A donor near a hard surface in a strong magnetic field

A unit charge sits at the origin, and the electron is kept to 0.5 < z by a hard wall, with no image forces. In effective atomic units the nonrelativistic electron has H = ½(p + A)² − 50 − 1/r, with A = 50(−y, x, 0), so B = 100, and the lowest Landau level is at 0. In the 3D continuum, enclose E, the lowest level with L_z = 0.

Bounds, including those on constants and percentages, are rounded outwards (lower ones down, upper ones up), as are the least and greatest depths. Gaps and percentages come from the printed numbers.

Since 1/r ≤ 1/z, one-dimensional hydrogen gives E ≥ −1/2.

The Landau level n costs 100n. Let Vₙ(z) be the attraction's element between levels 0 and n. A unit charge at the origin has V₀ = √50·g, with ζ = √50·|z| and g = √π exp(ζ²) erfc ζ. That peaks at √(50π) ≤ 12.54, where (Vₙ/V₀)² = 1/4, 9/64 and 25/256 for n = 1, 2, 3, and falls as 1/|z| − 0.01/|z|³. On n ≥ 1, a computed matrix norm gives 1/r ≤ 1.61n√B, so the attraction uses at most 1.61/√100 ≤ 0.17 of those levels' cost. Completing the square on them puts E between the lowest levels of the 1D wells V₀ and
  W = V₀ + Y/0.83,  Y = Σ Vₙχₙ over all n ≥ 1.
Freezing z gives χₙ = Vₙ/(100n), and Schur's test allows the smoothed χₙ = (100n + ½p_z²)⁻¹Vₙ, taken on the whole line. The table's Y is summed from unrounded Vₙ.
z | axial attraction | V₀ | V₁ | V₂ | frozen Y | smoothed Y
0.5 | 2.00 | 1.93 | 0.0651 | 0.0059 | 4.2e-5 | 5.6e-5
0.525 | 1.90 | 1.84 | 0.0572 | 0.0048 | 3.3e-5 | 4.2e-5
0.55 | 1.82 | 1.76 | 0.0505 | 0.0039 | 2.6e-5 | 3.2e-5
0.6 | 1.67 | 1.62 | 0.0399 | 0.0027 | 1.6e-5 | 1.9e-5
0.7 | 1.43 | 1.40 | 0.0260 | 0.0014 | 6.8e-6 | 7.8e-6
1 | 1.00 | 0.990 | 0.00944 | 2.6e-4 | 8.9e-7 | 9.5e-7
2.5 | 0.400 | 0.399 | 6.34e-4 | 3.0e-6 | 4.0e-9 | 4.1e-9

The nodes of u″ = −q²u, q² = 2(depth + ε), count the levels below ε. Take ε = −0.28 with the frozen W's greatest depth in each step, and ε = −0.21 with V₀'s least. Start from u(0.5) = 0, and carry q and u′/u unrounded.
z | greatest | q | final u′/u | least | q | final u′/u
0.5 to 0.9 | 1.93 | 1.82 | 2.04 | 1.09 | 1.33 | 2.26
0.9 to 1.1 | 1.1 | 1.28 | 1.20 | 0.899 | 1.17 | 1.36
1.1 to 1.3 | 0.903 | 1.12 | 0.764 | 0.764 | 1.05 | 0.887
1.3 to 1.5 | 0.767 | 0.987 | 0.491 | 0.662 | 0.951 | 0.597
1.5 to 1.7 | 0.665 | 0.877 | 0.305 | 0.584 | 0.865 | 0.398
1.7 to 2 | 0.587 | 0.784 | 0.107 | 0.497 | 0.758 | 0.198
2 to 2.2 | 0.5 | 0.663 | 0.0183 | 0.452 | 0.696 | 0.0969
2.2 to 2.4 | 0.454 | 0.590 | −0.0514 | 0.414 | 0.639 | 0.0146
2.4 to 2.7 | 0.417 | 0.523 | −0.136 | 0.369 | 0.564 | −0.0813
2.7 to 3 | 0.371 | 0.427 | −0.199 | 0.332 | 0.494 | −0.159
3 to 3.4 | 0.334 | 0.329 | −0.264 | 0.293 | 0.407 | −0.241
3.4 to 4 | 0.295 | 0.173 | −0.336 | 0.249 | 0.279 | −0.338
4 to 4.6 | 0.251 | 0.241i | −0.376 | 0.216 | 0.110 | −0.433
4.6 to 5.7 | 0.218 | 0.352i | −0.407 | 0.175 | 0.265i | −0.669
Beyond 5.7 the depths 0.176 and 0 add a node if u′/u < −0.456 and −0.648. With 0 and 1 nodes, −0.28 ≤ E ≤ −0.21.

With fine steps, and χ₁ to χ_N smoothed and used in the trial f(z)(|0⟩ + Σχₙ|n⟩):
N | lower | upper | gap/binding | seconds
0 | −0.243411 | −0.243379 | 0.013% | 0.1
1 | −0.243411 | −0.243379 | 0.013% | 0.1
Relative gaps use the electron's binding energy at the best upper bound, 0.243379. The adiabatic approximation, which keeps V₀ alone, has its level between −0.243411 and −0.243379. So the fine steps account for a gap of at most 0.014%, and that approximation misses at most 0.014% of the binding. The binding energy is overstated 2.1 times by 1/r ≤ 1/z.

The adiabatic state has ⟨V₀⟩ ≈ 0.391, ⟨z⟩ ≈ 3.1 and √⟨z²⟩ ≈ 3.43 (uncertified), and rms distance from the axis √(2/100) ≈ 0.141.

Varying the wall's z:
wall's z | lower | upper
1 | −0.180053 | −0.180030
0 | −0.46374 | −0.46352
−0.2 | −1.1169 | −1.1130
−0.5 | −2.981 | −2.969
−1 | −3.724 | −3.712
−2 | −3.797 | −3.785